# Squares that vanish on the high-spin state: the three half-filled orbitals of CoNH₂⁺ with its N–H3 and N–H4 bonds stretched to 1.35 Å, taken as a quartet

CoNH₂⁺, with its N–H3 and N–H4 bonds stretched from 1.02 to 1.35 Å. It lies in the yz plane. Bond lengths in Å: Co–N 1.75. We keep 3 electrons in 3 localized ROHF/def2-SVP orbitals of the quartet, and freeze the other 32. Half filled in the mean field: 1 = dxy(Co), 2 = dxz(Co), 3 = d′(Co).

H = Σ h_pq E_pq + ½ Σ (pq|rs) (E_pq E_rs − δ_qr E_ps), where E_pq = a†_p↑ a_q↑ + a†_p↓ a_q↓. It is defined by these rounded integrals, in millihartree, with h_pq = h_qp and (pq|rs) = (qp|rs) = (rs|pq). Any others are zero.
h11 = −2675, h22 = −2624, h33 = −2597
(11|11) = 987, (11|22) = 884, (11|33) = 870, (22|22) = 931, (22|33) = 857, (33|33) = 913
(12|12) = 37, (13|13) = 38, (23|23) = 33

Proved bounds are rounded outwards. Means, estimates and other approximate numbers below are rounded one at a time, so a list of them can miss its exact total in the last digit, and one that shows as zero may just be small.

The determinant |↑↑↑⟩, with every spin up, is the only one with its spin, so it is an exact eigenstate. Its energy is E₀ = −2675 − 2624 − 2597 + 884 + 870 + 857 − 37 − 38 − 33 = −5393. Is it the lowest state of 3 electrons, and by how much? The aim is to decide that by writing H − E₀ as a sum of squares |A|² = A†A with nothing left over.

Diagonalizing in floating point finds no lower state, so try to prove that there is none.

## Which squares can appear

The squares must add up to zero in this state, so each A must annihilate it. Write E12 for E_pq with p = 1 and q = 2, n1 = E11 and T12 = E12 + E21. The state has no singlet pair to remove and no room to add one, so P_pp = a_p↓ a_p↑ and P_pq = a_q↓ a_p↑ + a_p↓ a_q↑ annihilate it, and so do their adjoints. No electron can move either, so E_pq − δ_pq annihilates it too. Operators that remove a triplet pair don't, so the repulsion of triplet pairs has to be disposed of in some other way. Between the pairs pq and rs it is (pr|qs) − (ps|qr), with the lower triangle
12: 847
13: 0, 832
23: 0, 0, 824

## Cancelling the triplet repulsion

Each electron has two partners, so for any symmetric matrix λ we may subtract λ(1) + λ(2) from the repulsion of every pair if we add 2 λ to h. With three orbitals, λ has just as many elements as the triplet matrix, and cancels it exactly. The diagonal needs λ_pp + λ_qq = (pp|qq) − (pq|pq), and the rest λ_pq = (pq|rr) − (pr|rq), where r is the third orbital:
λ11 = 427.5, λ22 = 419.5, λ33 = 404.5

What remains is H − E₀ = Σ M_xy P_x†P_y + f. Between the pairs pq and rs, M is half of (pr|qs) + (ps|qr) for the shifted repulsion:
P11: 132
P22: 37, 92
P33: 38, 33, 104
P12: 0, 0, 0, 37
P13: 0, 0, 0, 0, 38
P23: 0, 0, 0, 0, 0, 33
The one-electron part f vanishes in the high-spin state. With its highest level taken as zero, it is
f = 38 − 35 n1 − 3 n3

## Paying for the one-electron part

Let N_s = Σ |P_pp|² + ½ Σ_{p<q} |P_pq|² count the singlet pairs. It equals (3.75 − S(S + 1))/2 for total spin S, and so does the same sum for the adjoints. Call the margin of a matrix the largest γ for which its quadratic form is still a sum of squares after subtracting γ N_s. It is the lowest eigenvalue between normalized pairs, which we round down and check exactly. M has the margin 63.8, but f favours pairing the electrons in its lowest eigenvectors, and has to be paid for first.

The squares of the adjoints supply one-electron terms. For different p, q and r,
P_pp P_pp† − P_pp† P_pp = 1 − n_p
P_pq P_pq† − P_pq† P_pq = 2 − n_p − n_q
P_pq P_pp† − P_pp† P_pq = −E_pq
P_rq P_rp† − P_rp† P_rq = −E_pq
So look for a symmetric Q with Σ Q_xy (P_y P_x† − P_x† P_y) = f, up to a multiple of the fixed number of electrons. Then what remains is Σ Q_xy P_y P_x† + Σ (M − Q)_xy P_x†P_y. The simplest solution pays for each level with its own P_pp, and for each hop with the P_pp of the lower of its two orbitals:
Q(P11, P11) = 35, Q(P33, P33) = 3
Q has the margin 0 and M − Q has 57, so H − E₀ ≥ 57 N_s.

There are more unknowns than equations, so the other pairs can share the load. A numerical search for the largest total margin reaches about 63.8 (computed, not proved), and its rounded Q is
Q(P11, P11) = 32, Q(P22, P22) = 1, Q(P13, P13) = 4, Q(P11, P22) = 6
Q has the margin −0.2 and M − Q has 63.7, so H − E₀ ≥ 63.5 N_s.

## Result

So it is proved that the multiplet with S = 3/2 is the only ground state of this Hamiltonian, as Hund's first rule would suggest, with the energy −5393 exactly, and that every other spin lies above it by at least the amount in the table. Only these orbitals take part, and they were optimized for one spin, so this doesn't settle the molecule's own spin.
The last column comes from diagonalizing in floating point, and isn't part of the proof.

| S | N_s | lower bound on its energy minus E₀ | computed |
| --- | --- | --- | --- |
| 1/2 | 1.5 | 95.25 | 102.3 |

# The same method for the three half-filled orbitals of CoNH₂⁺ with its N–H3 and N–H4 bonds stretched to 1.85 Å, taken as a quartet

CoNH₂⁺, with its N–H3 and N–H4 bonds stretched from 1.02 to 1.85 Å. It lies in the yz plane. Bond lengths in Å: Co–N 1.75. We keep 3 electrons in 3 localized ROHF/def2-SVP orbitals of the quartet, and freeze the other 32. Half filled in the mean field: 1 = dxy(Co), 2 = dxz(Co), 3 = d′(Co).

H = Σ h_pq E_pq + ½ Σ (pq|rs) (E_pq E_rs − δ_qr E_ps), where E_pq = a†_p↑ a_q↑ + a†_p↓ a_q↓. It is defined by these rounded integrals, in millihartree, with h_pq = h_qp and (pq|rs) = (qp|rs) = (rs|pq). Any others are zero.
h11 = −2674, h22 = −2620, h33 = −2594
(11|11) = 988, (11|22) = 884, (11|33) = 870, (22|22) = 930, (22|33) = 856, (33|33) = 910
(12|12) = 37, (13|13) = 38, (23|23) = 33

The determinant |↑↑↑⟩, with every spin up, is the only one with its spin, so it is an exact eigenstate. Its energy is E₀ = −2674 − 2620 − 2594 + 884 + 870 + 856 − 37 − 38 − 33 = −5386. Is it the lowest state of 3 electrons, and by how much? The aim is to decide that by writing H − E₀ as a sum of squares |A|² = A†A with nothing left over.

Diagonalizing in floating point finds no lower state, so try to prove that there is none.

## Which squares can appear

The state has no singlet pair to remove and no room to add one, so P_pp = a_p↓ a_p↑ and P_pq = a_q↓ a_p↑ + a_p↓ a_q↑ annihilate it, and so do their adjoints. Operators that remove a triplet pair don't, so the repulsion of triplet pairs has to be disposed of in some other way. Between the pairs pq and rs it is (pr|qs) − (ps|qr), with the lower triangle
12: 847
13: 0, 832
23: 0, 0, 823

## Cancelling the triplet repulsion

Each electron has two partners, so for any symmetric matrix λ we may subtract λ(1) + λ(2) from the repulsion of every pair if we add 2 λ to h. The diagonal needs λ_pp + λ_qq = (pp|qq) − (pq|pq), and the rest λ_pq = (pq|rr) − (pr|rq), where r is the third orbital:
λ11 = 428, λ22 = 419, λ33 = 404

What remains is H − E₀ = Σ M_xy P_x†P_y + f. Between the pairs pq and rs, M is half of (pr|qs) + (ps|qr) for the shifted repulsion:
P11: 132
P22: 37, 92
P33: 38, 33, 102
P12: 0, 0, 0, 37
P13: 0, 0, 0, 0, 38
P23: 0, 0, 0, 0, 0, 33
The one-electron part f vanishes in the high-spin state. With its highest level taken as zero, it is
f = 40 − 36 n1 − 4 n3

## Paying for the one-electron part

Let N_s = Σ |P_pp|² + ½ Σ_{p<q} |P_pq|² count the singlet pairs. It equals (3.75 − S(S + 1))/2 for total spin S, and so does the same sum for the adjoints. M has the margin 63.2, but f favours pairing the electrons in its lowest eigenvectors, and has to be paid for first.

The simplest solution pays for each level with its own P_pp, and for each hop with the P_pp of the lower of its two orbitals:
Q(P11, P11) = 36, Q(P33, P33) = 4
Q has the margin 0 and M − Q has 56.3, so H − E₀ ≥ 56.3 N_s.

A numerical search for the largest total margin reaches about 63.2 (computed, not proved), and its rounded Q is
Q(P11, P11) = 32, Q(P22, P22) = 1, Q(P13, P13) = 5, Q(P11, P22) = 5
Q has the margin 0 and M − Q has 62.9, so H − E₀ ≥ 62.9 N_s.

## Result

So it is proved that the multiplet with S = 3/2 is the only ground state of this Hamiltonian, as Hund's first rule would suggest, with the energy −5386 exactly, and that every other spin lies above it by at least the amount in the table. Only these orbitals take part, and they were optimized for one spin, so this doesn't settle the molecule's own spin.
The last column comes from diagonalizing in floating point, and isn't part of the proof.

| S | N_s | lower bound on its energy minus E₀ | computed |
| --- | --- | --- | --- |
| 1/2 | 1.5 | 94.35 | 101.5 |

# The same method for the three half-filled orbitals of CoNH₂⁺ with its N–H3 and N–H4 bonds stretched to 2.20 Å, taken as a quartet

CoNH₂⁺, with its N–H3 and N–H4 bonds stretched from 1.02 to 2.20 Å. It lies in the yz plane. Bond lengths in Å: Co–N 1.75. We keep 3 electrons in 3 localized ROHF/def2-SVP orbitals of the quartet, and freeze the other 32. Half filled in the mean field: 1 = dxy(Co), 2 = dxz(Co), 3 = d′(Co).

H = Σ h_pq E_pq + ½ Σ (pq|rs) (E_pq E_rs − δ_qr E_ps), where E_pq = a†_p↑ a_q↑ + a†_p↓ a_q↓. It is defined by these rounded integrals, in millihartree, with h_pq = h_qp and (pq|rs) = (qp|rs) = (rs|pq). Any others are zero.
h11 = −2671, h22 = −2619, h33 = −2586
(11|11) = 988, (11|22) = 885, (11|33) = 867, (22|22) = 932, (22|33) = 854, (33|33) = 905
(12|12) = 37, (13|13) = 38, (23|23) = 33

The determinant |↑↑↑⟩, with every spin up, is the only one with its spin, so it is an exact eigenstate. Its energy is E₀ = −2671 − 2619 − 2586 + 885 + 867 + 854 − 37 − 38 − 33 = −5378. Is it the lowest state of 3 electrons, and by how much? The aim is to decide that by writing H − E₀ as a sum of squares |A|² = A†A with nothing left over.

Diagonalizing in floating point finds no lower state, so try to prove that there is none.

## Which squares can appear

The state has no singlet pair to remove and no room to add one, so P_pp = a_p↓ a_p↑ and P_pq = a_q↓ a_p↑ + a_p↓ a_q↑ annihilate it, and so do their adjoints. Operators that remove a triplet pair don't, so the repulsion of triplet pairs has to be disposed of in some other way. Between the pairs pq and rs it is (pr|qs) − (ps|qr), with the lower triangle
12: 848
13: 0, 829
23: 0, 0, 821

## Cancelling the triplet repulsion

Each electron has two partners, so for any symmetric matrix λ we may subtract λ(1) + λ(2) from the repulsion of every pair if we add 2 λ to h. The diagonal needs λ_pp + λ_qq = (pp|qq) − (pq|pq), and the rest λ_pq = (pq|rr) − (pr|rq), where r is the third orbital:
λ11 = 428, λ22 = 420, λ33 = 401

What remains is H − E₀ = Σ M_xy P_x†P_y + f. Between the pairs pq and rs, M is half of (pr|qs) + (ps|qr) for the shifted repulsion:
P11: 132
P22: 37, 92
P33: 38, 33, 103
P12: 0, 0, 0, 37
P13: 0, 0, 0, 0, 38
P23: 0, 0, 0, 0, 0, 33
The one-electron part f vanishes in the high-spin state. With its highest level taken as zero, it is
f = 41 − 36 n1 − 5 n3

## Paying for the one-electron part

Let N_s = Σ |P_pp|² + ½ Σ_{p<q} |P_pq|² count the singlet pairs. It equals (3.75 − S(S + 1))/2 for total spin S, and so does the same sum for the adjoints. M has the margin 63.5, but f favours pairing the electrons in its lowest eigenvectors, and has to be paid for first.

The simplest solution pays for each level with its own P_pp, and for each hop with the P_pp of the lower of its two orbitals:
Q(P11, P11) = 36, Q(P33, P33) = 5
Q has the margin 0 and M − Q has 56.3, so H − E₀ ≥ 56.3 N_s.

A numerical search for the largest total margin reaches about 63.5 (computed, not proved), and its rounded Q is
Q(P11, P11) = 31, Q(P22, P22) = 1, Q(P13, P13) = 6, Q(P11, P22) = 5
Q has the margin 0 and M − Q has 63.4, so H − E₀ ≥ 63.4 N_s.

## Result

So it is proved that the multiplet with S = 3/2 is the only ground state of this Hamiltonian, as Hund's first rule would suggest, with the energy −5378 exactly, and that every other spin lies above it by at least the amount in the table. Only these orbitals take part, and they were optimized for one spin, so this doesn't settle the molecule's own spin.
The last column comes from diagonalizing in floating point, and isn't part of the proof.

| S | N_s | lower bound on its energy minus E₀ | computed |
| --- | --- | --- | --- |
| 1/2 | 1.5 | 95.1 | 102.0 |

# The same method for one C–C σ bond and one C–N π bond of propionitrile

Propionitrile (C₃H₅N, SMILES CCC#N, with its heavy atoms numbered from the left). Bond lengths in Å: C1–C2 1.53; C3–N 1.14. We keep 4 electrons in 4 localized RHF/cc-pVDZ orbitals, and freeze the other 26. Filled in the mean field: 1 = σ(C1–C2), 2 = π(C3–N). Empty: 3 = σ*(C1–C2), 4 = π*(C3–N).

H = Σ h_pq E_pq + ½ Σ (pq|rs) (E_pq E_rs − δ_qr E_ps), where E_pq = a†_p↑ a_q↑ + a†_p↓ a_q↓. It is defined by these rounded integrals, in units of 5 millihartree, with h_pq = h_qp and (pq|rs) = (qp|rs) = (rs|pq). Any others are zero.
h11 = −374, h22 = −289, h33 = −188, h44 = −210, h12 = 7, h13 = 11, h14 = −2, h23 = −1, h24 = −11, h34 = −11
(11|11) = 138, (11|22) = 44, (11|33) = 125, (11|44) = 49, (22|22) = 107, (22|33) = 43, (22|44) = 106, (33|33) = 123, (33|44) = 48, (44|44) = 112
(13|13) = 30, (14|14) = 2, (24|24) = 30, (34|34) = 1
(11|12) = 1, (11|13) = −2, (11|14) = 10, (11|23) = 3, (11|24) = 9, (11|34) = −2, (22|13) = −5, (22|14) = −5, (22|23) = −4, (22|24) = −7, (33|12) = 1, (33|14) = 8, (33|23) = 3, (33|24) = 9, (33|34) = −2, (44|12) = −1, (44|13) = −6, (44|14) = −5, (44|23) = −3, (44|24) = −3, (44|34) = −1
(12|13) = 1, (12|24) = −3, (13|23) = 1, (13|24) = −2, (13|34) = 4, (14|23) = 1, (23|24) = 1, (24|34) = −2

The determinant |↑↑↑↑⟩, with every spin up, is the only one with its spin, so it is an exact eigenstate. Its energy is E₀ = −374 − 289 − 188 − 210 + 44 + 125 + 49 + 43 + 106 + 48 − 30 − 2 − 30 − 1 = −709. Is it the lowest state of 4 electrons, and by how much? The aim is to decide that by writing H − E₀ as a sum of squares |A|² = A†A with nothing left over.

Let E be the lowest energy. Diagonalizing in floating point puts it below E₀, so first prove that.

## A trial state

H is small enough to diagonalize numerically, so we use the ground state and its energy to choose a short trial state, allowing up to seven configurations and 26 determinants in all. For an upper bound, mix these configurations, where |2200⟩ means a†_1↑ a†_1↓ a†_2↑ a†_2↓ acting on the vacuum, and so on:
φ1 = |2200⟩
φ2 = |2002⟩
The determinant |2200⟩ has the energy −2·374 − 2·289 + 138 + 107 + 4·44 = −905. By the Slater–Condon rules, the lower triangle of ⟨φi|H + 905|φj⟩ is
φ1: 0
φ2: 30, 179
Take ψ = 10 φ1 − 2 φ2. Then ⟨ψ|H + 905|ψ⟩ = −484 and ⟨ψ|ψ⟩ = 104, so E ≤ −905 − 484/104 ≤ −909.65.

That is at least 200.65 below E₀, so the high-spin state isn't the ground state, and something must be left over. The same squares will then bound how much lower the other spins can be.

## Which squares can appear

The state has no singlet pair to remove and no room to add one, so P_pp = a_p↓ a_p↑ and P_pq = a_q↓ a_p↑ + a_p↓ a_q↑ annihilate it, and so do their adjoints. Operators that remove a triplet pair don't, so the repulsion of triplet pairs has to be disposed of in some other way. Between the pairs pq and rs it is (pr|qs) − (ps|qr), with the lower triangle
12: 44
13: 2, 95
14: 9, −2, 47
23: 5, 0, 2, 43
24: 2, −1, −1, −1, 76
34: −3, −4, −6, −9, −1, 47

## Cancelling the triplet repulsion

Each electron has three partners, so for any symmetric matrix λ we may subtract λ(1) + λ(2) from the repulsion of every pair if we add 3 λ to h. The least-squares choice is λ = (v − tr v/6)/2, where v_pq = Σ_r ((pq|rr) − (pr|rq)) is the mean field. Rounded, it is
λ11 = 34, λ22 = 23, λ33 = 34, λ44 = 26, λ12 = −1, λ13 = −6, λ14 = 1, λ23 = 1, λ24 = 9, λ34 = −2

That leaves a much smaller triplet repulsion w,
12: −13
13: 1, 27
14: 0, 0, −13
23: −1, 1, 2, −14
24: 3, −1, 0, 1, 27
34: −3, −3, 0, 0, −2, −13
Take w_pq,rs to be antisymmetric in p, q and in r, s. Up to one-electron terms, this repulsion is ¼ Σ w_pq,rs (E_rp − δ_rp)†(E_qs − δ_qs), summed over all four indices, which is a quadratic form in operators that annihilate the state. Its lowest eigenvalue is at least −8.06, so it becomes a sum of squares when 8.06 Σ |E_pq − δ_pq|² is added. That sum is four times the number of singlet pairs, so 32.24 comes off the energy of every singlet pair. The one-electron terms, ¾ Σ w_pr,qr E_pq, are 0.75 n1 + 0.75 n4 + 0.75 T12 + 0.75 T13 − 0.75 T23 + 0.75 T34, and they join h.

What remains is H − E₀ ≥ Σ M_xy P_x†P_y + f. Between the pairs pq and rs, M is half of (pr|qs) + (ps|qr) for the shifted repulsion, less 32.24 on the diagonal for each P_pp and 16.12 for each P_pq, as those have the squared norm 2:
P11: 37.76
P22: 0, 28.76
P33: 30, 0, 22.76
P44: 2, 30, 1, 27.76
P12: 2, 1, 1, 0, −22.62
P13: 4, 0, 6, 0, 1.5, 27.38
P14: 9, −3, 4, −6, 0, 0, −20.62
P23: 1, −5, 2, −2, 0.5, 1.5, −1, −23.12
P24: 0, −16, 0, −12, −4.5, 0.5, 0, 1.5, 27.38
P34: 0, 1, 0, 1, −0.5, 5.5, 0, 0, −3, −21.62
The one-electron part f vanishes in the high-spin state. With its highest level taken as zero, it is
f = 364.5 − 185.25 n1 − 134 n2 − 45.25 n4 + 4.75 T12 − 6.25 T13 + T14 + 1.25 T23 + 16 T24 − 16.25 T34

## Paying for the one-electron part

Let N_s = Σ |P_pp|² + ½ Σ_{p<q} |P_pq|² count the singlet pairs. It equals (6 − S(S + 1))/2 for total spin S, and so does the same sum for the adjoints. M has the margin −48.86, but f favours pairing the electrons in its lowest eigenvectors, and has to be paid for first.

The simplest solution pays for each level with its own P_pp, and for each hop with the P_pp of the lower of its two orbitals:
Q(P11, P11) = 185.25, Q(P22, P22) = 134, Q(P44, P44) = 45.25, Q(P11, P12) = −4.75, Q(P11, P13) = 6.25, Q(P11, P14) = −1, Q(P22, P23) = −1.25, Q(P22, P24) = −16, Q(P44, P34) = 16.25
Q has the margin −9.63 and M − Q has −155.07, so H − E₀ ≥ −164.7 N_s.

A numerical search for the largest total margin reaches about −98.93 (computed, not proved), and its rounded Q is
Q(P11, P11) = 135, Q(P22, P22) = 89.25, Q(P33, P33) = 1.95, Q(P44, P44) = 1.3, Q(P12, P12) = 26.5, Q(P13, P13) = 5.8, Q(P14, P14) = 26.4, Q(P23, P23) = 0.7, Q(P24, P24) = 26, Q(P11, P22) = −0.3, Q(P11, P33) = 16, Q(P11, P44) = 1.5, Q(P11, P12) = 1.85, Q(P11, P13) = 4.95, Q(P11, P14) = 8.6, Q(P11, P23) = 0.6, Q(P11, P34) = 0.6, Q(P22, P12) = −2.3, Q(P22, P14) = −3, Q(P22, P23) = −2.45, Q(P22, P24) = −15.9, Q(P33, P13) = 0.9, Q(P33, P14) = 1.8, Q(P33, P24) = −0.1, Q(P33, P34) = 0.15, Q(P44, P12) = −2.3, Q(P44, P13) = −2.5, Q(P44, P14) = −4.9, Q(P44, P24) = −0.1, Q(P12, P13) = 1.4, Q(P12, P23) = 0.1, Q(P12, P24) = −4.8, Q(P12, P34) = −0.5, Q(P13, P14) = 11.9, Q(P13, P23) = −0.1, Q(P13, P34) = 0.1, Q(P14, P23) = −1.1, Q(P14, P24) = −4.2, Q(P14, P34) = 0.3, Q(P23, P24) = 4.2, Q(P24, P34) = −0.2
Q has the margin −0.19 and M − Q has −99.13, so H − E₀ ≥ −99.32 N_s.

## Result

So it is proved that the ground state of this Hamiltonian lies between 200.65 and 297.96 below the high-spin state, and that each spin obeys the bound in the table.
The last column comes from diagonalizing in floating point, and isn't part of the proof.

| S | N_s | lower bound on its energy minus E₀ | computed |
| --- | --- | --- | --- |
| 1 | 2 | −198.64 | −145.36 |
| 0 | 3 | −297.96 | −203.65 |

# The same method for one C–C σ bond and one C–N π bond of propionitrile with its C1–C2 bond stretched to 3.65 Å

Propionitrile (C₃H₅N, SMILES CCC#N, with its heavy atoms numbered from the left), with its C1–C2 bond stretched from 1.53 to 3.65 Å. Bond lengths in Å: C3–N 1.14. We keep 4 electrons in 4 localized RHF/cc-pVDZ orbitals, and freeze the other 26. Filled in the mean field: 1 = σ(C1–C2), 2 = π(C3–N). Empty: 3 = σ*(C1–C2), 4 = π*(C3–N).

H = Σ h_pq E_pq + ½ Σ (pq|rs) (E_pq E_rs − δ_qr E_ps), where E_pq = a†_p↑ a_q↑ + a†_p↓ a_q↓. It is defined by these rounded integrals, in units of 5 millihartree, with h_pq = h_qp and (pq|rs) = (qp|rs) = (rs|pq). Any others are zero.
h11 = −215, h22 = −270, h33 = −179, h44 = −187, h12 = 19, h13 = 30, h14 = 8, h23 = 9, h24 = −6, h34 = −4
(11|11) = 73, (11|22) = 40, (11|33) = 70, (11|44) = 45, (22|22) = 102, (22|33) = 36, (22|44) = 101, (33|33) = 82, (33|44) = 39, (44|44) = 108
(12|12) = 2, (13|13) = 32, (14|14) = 4, (23|23) = 4, (24|24) = 28, (34|34) = 4
(11|12) = −1, (11|13) = −10, (11|14) = 7, (11|23) = 5, (11|24) = 7, (11|34) = −7, (22|12) = −4, (22|13) = −9, (22|14) = −10, (22|23) = −13, (22|24) = −7, (22|34) = 5, (33|12) = 3, (33|13) = 9, (33|14) = 7, (33|23) = 8, (33|24) = 4, (33|34) = −3, (44|12) = −6, (44|13) = −14, (44|14) = −10, (44|23) = −12, (44|24) = −2, (44|34) = 3
(12|13) = 6, (12|14) = 1, (12|23) = 1, (12|24) = −5, (12|34) = 1, (13|14) = −3, (13|23) = 5, (13|24) = −2, (13|34) = 7, (14|23) = 2, (14|24) = −1, (14|34) = −2, (23|24) = 4, (23|34) = −1, (24|34) = −6

The determinant |↑↑↑↑⟩, with every spin up, is the only one with its spin, so it is an exact eigenstate. Its energy is E₀ = −215 − 270 − 179 − 187 + 40 + 70 + 45 + 36 + 101 + 39 − 2 − 32 − 4 − 4 − 28 − 4 = −594. Is it the lowest state of 4 electrons, and by how much? The aim is to decide that by writing H − E₀ as a sum of squares |A|² = A†A with nothing left over.

Let E be the lowest energy. Diagonalizing in floating point puts it below E₀, so first prove that.

## A trial state

H is small enough to diagonalize numerically, so we use the ground state and its energy to choose a short trial state, allowing up to seven configurations and 26 determinants in all. For an upper bound, mix these configurations, where |↑↓20⟩ means a†_1↑ a†_2↓ a†_3↑ a†_3↓ acting on the vacuum, and so on:
φ1 = |2200⟩
φ2 = |0220⟩
φ3 = |2002⟩
φ4 = |↑↓20⟩ − |↓↑20⟩
φ5 = |↑2↓0⟩ − |↓2↑0⟩
φ6 = |0022⟩
The determinant |2200⟩ has the energy −2·215 − 2·270 + 73 + 102 + 4·40 − 2·2 = −639. By the Slater–Condon rules, the lower triangle of ⟨φi|H + 639|φj⟩ is
φ1: 0
φ2: 32, 61
φ3: 28, 0, 188
φ4: −10, 32, 0, 192
φ5: 2, 40, 0, 6, 110
φ6: 0, 28, 32, −2, 0, 245
Take ψ = 20 φ1 − 10 φ2 − 3 φ3 + 2 φ4 + 2 φ5 + φ6. Then ⟨ψ|H + 639|ψ⟩ = −11147 and ⟨ψ|ψ⟩ = 526, so E ≤ −639 − 11147/526 ≤ −660.19.

That is at least 66.19 below E₀, so the high-spin state isn't the ground state, and something must be left over.

## Which squares can appear

The state has no singlet pair to remove and no room to add one, so P_pp = a_p↓ a_p↑ and P_pq = a_q↓ a_p↑ + a_p↓ a_q↑ annihilate it, and so do their adjoints. Operators that remove a triplet pair don't, so the repulsion of triplet pairs has to be disposed of in some other way. Between the pairs pq and rs it is (pr|qs) − (ps|qr), with the lower triangle
12: 38
13: −1, 38
14: 6, −4, 41
23: 10, −2, 3, 32
24: 5, −1, −5, 1, 73
34: −4, 0, −12, −5, −6, 35

## Cancelling the triplet repulsion

Each electron has three partners, so for any symmetric matrix λ we may subtract λ(1) + λ(2) from the repulsion of every pair if we add 3 λ to h. The least-squares choice is λ = (v − tr v/6)/2, where v_pq = Σ_r ((pq|rr) − (pr|rq)) is the mean field. Rounded, it is
λ11 = 16, λ22 = 29, λ33 = 10, λ44 = 32, λ12 = −4, λ13 = −11, λ14 = −3, λ23 = −4, λ24 = 6, λ34 = −2

That leaves a much smaller triplet repulsion w,
12: −7
13: 3, 12
14: 0, −2, −7
23: −1, 2, 3, −7
24: 2, −1, −1, 3, 12
34: −4, −3, −1, 1, −2, −7
Up to one-electron terms, this repulsion is ¼ Σ w_pq,rs (E_rp − δ_rp)†(E_qs − δ_qs), summed over all four indices, which is a quadratic form in operators that annihilate the state. Its lowest eigenvalue is at least −5.15, so it becomes a sum of squares when 5.15 Σ |E_pq − δ_pq|² is added. That sum is four times the number of singlet pairs, so 20.6 comes off the energy of every singlet pair. The one-electron terms, ¾ Σ w_pr,qr E_pq, are −1.5 n1 − 1.5 n2 − 1.5 n3 − 1.5 n4 + 0.75 T12 + 0.75 T14 + 0.75 T23 − 0.75 T24 + 0.75 T34, and they join h.

What remains is H − E₀ ≥ Σ M_xy P_x†P_y + f. Between the pairs pq and rs, M is half of (pr|qs) + (ps|qr) for the shifted repulsion, less 20.6 on the diagonal for each P_pp and 10.3 for each P_pq, as those have the squared norm 2:
P11: 20.4
P22: 2, 23.4
P33: 32, 4, 41.4
P44: 4, 28, 4, 23.4
P12: 3, 0, 5, −1, −11.8
P13: 1, 1, 20, −2, 7.5, 27.7
P14: 10, −5, 7, −7, 1, −4, −9.8
P23: 6, −9, 12, −6, 1.5, 6, −0.5, −9.8
P24: 1, −13, −1, −8, −6, 1.5, −1.5, 5.5, 23.7
P34: −3, 4, −1, 5, 0, 8.5, −2.5, −1.5, −7, −9.8
The one-electron part f vanishes in the high-spin state. With its highest level taken as zero, it is
f = 226 − 76 n1 − 92 n2 − 58 n3 + 7.75 T12 − 3 T13 − 0.25 T14 − 2.25 T23 + 11.25 T24 − 9.25 T34

## Paying for the one-electron part

Let N_s = Σ |P_pp|² + ½ Σ_{p<q} |P_pq|² count the singlet pairs. It equals (6 − S(S + 1))/2 for total spin S, and so does the same sum for the adjoints. M has the margin −33.03, but f favours pairing the electrons in its lowest eigenvectors, and has to be paid for first.

The simplest solution pays for each level with its own P_pp, and for each hop with the P_pp of the lower of its two orbitals:
Q(P11, P11) = 76, Q(P22, P22) = 92, Q(P33, P33) = 58, Q(P11, P13) = 3, Q(P11, P14) = 0.25, Q(P22, P12) = −7.75, Q(P22, P23) = 2.25, Q(P22, P24) = −11.25, Q(P33, P34) = 9.25
Q has the margin −4 and M − Q has −83.21, so H − E₀ ≥ −87.21 N_s.

A numerical search for the largest total margin reaches about −51.39 (computed, not proved), and its rounded Q is
Q(P11, P11) = 31.6, Q(P22, P22) = 70.8, Q(P33, P33) = 8.2, Q(P44, P44) = 2.4, Q(P12, P12) = 9.4, Q(P13, P13) = 41.6, Q(P14, P14) = 0.3, Q(P23, P23) = 14.8, Q(P24, P24) = 3.9, Q(P34, P34) = 0.3, Q(P11, P22) = −2.6, Q(P11, P44) = 0.6, Q(P11, P12) = −9.7, Q(P11, P14) = 0.85, Q(P11, P23) = 4.5, Q(P11, P24) = 6.2, Q(P11, P34) = −0.8, Q(P22, P33) = 0.2, Q(P22, P44) = 12.6, Q(P22, P12) = −1.75, Q(P22, P13) = 0.4, Q(P22, P14) = −2.9, Q(P22, P23) = −8.55, Q(P22, P24) = −8.25, Q(P22, P34) = 2.4, Q(P33, P44) = 0.4, Q(P33, P12) = −4.8, Q(P33, P13) = 2.1, Q(P33, P23) = 5.3, Q(P33, P24) = 2.8, Q(P33, P34) = 0.05, Q(P44, P12) = −1.2, Q(P44, P14) = −0.4, Q(P44, P23) = −1.9, Q(P44, P24) = −1.4, Q(P44, P34) = 0.5, Q(P12, P13) = 6.3, Q(P12, P14) = −0.2, Q(P12, P23) = 0.8, Q(P12, P24) = −2, Q(P12, P34) = −0.1, Q(P13, P14) = 2.2, Q(P13, P23) = 3.5, Q(P13, P34) = 1.8, Q(P14, P23) = −0.2, Q(P14, P24) = 0.2, Q(P14, P34) = 0.1, Q(P23, P24) = 6.5, Q(P23, P34) = −1.4, Q(P24, P34) = −0.8
Q has the margin −0.15 and M − Q has −51.52, so H − E₀ ≥ −51.67 N_s.

## Result

So it is proved that the ground state of this Hamiltonian lies between 66.19 and 155.01 below the high-spin state, and that each spin obeys the bound in the table.
The last column comes from diagonalizing in floating point, and isn't part of the proof.

| S | N_s | lower bound on its energy minus E₀ | computed |
| --- | --- | --- | --- |
| 1 | 2 | −103.34 | −64.66 |
| 0 | 3 | −155.01 | −68.32 |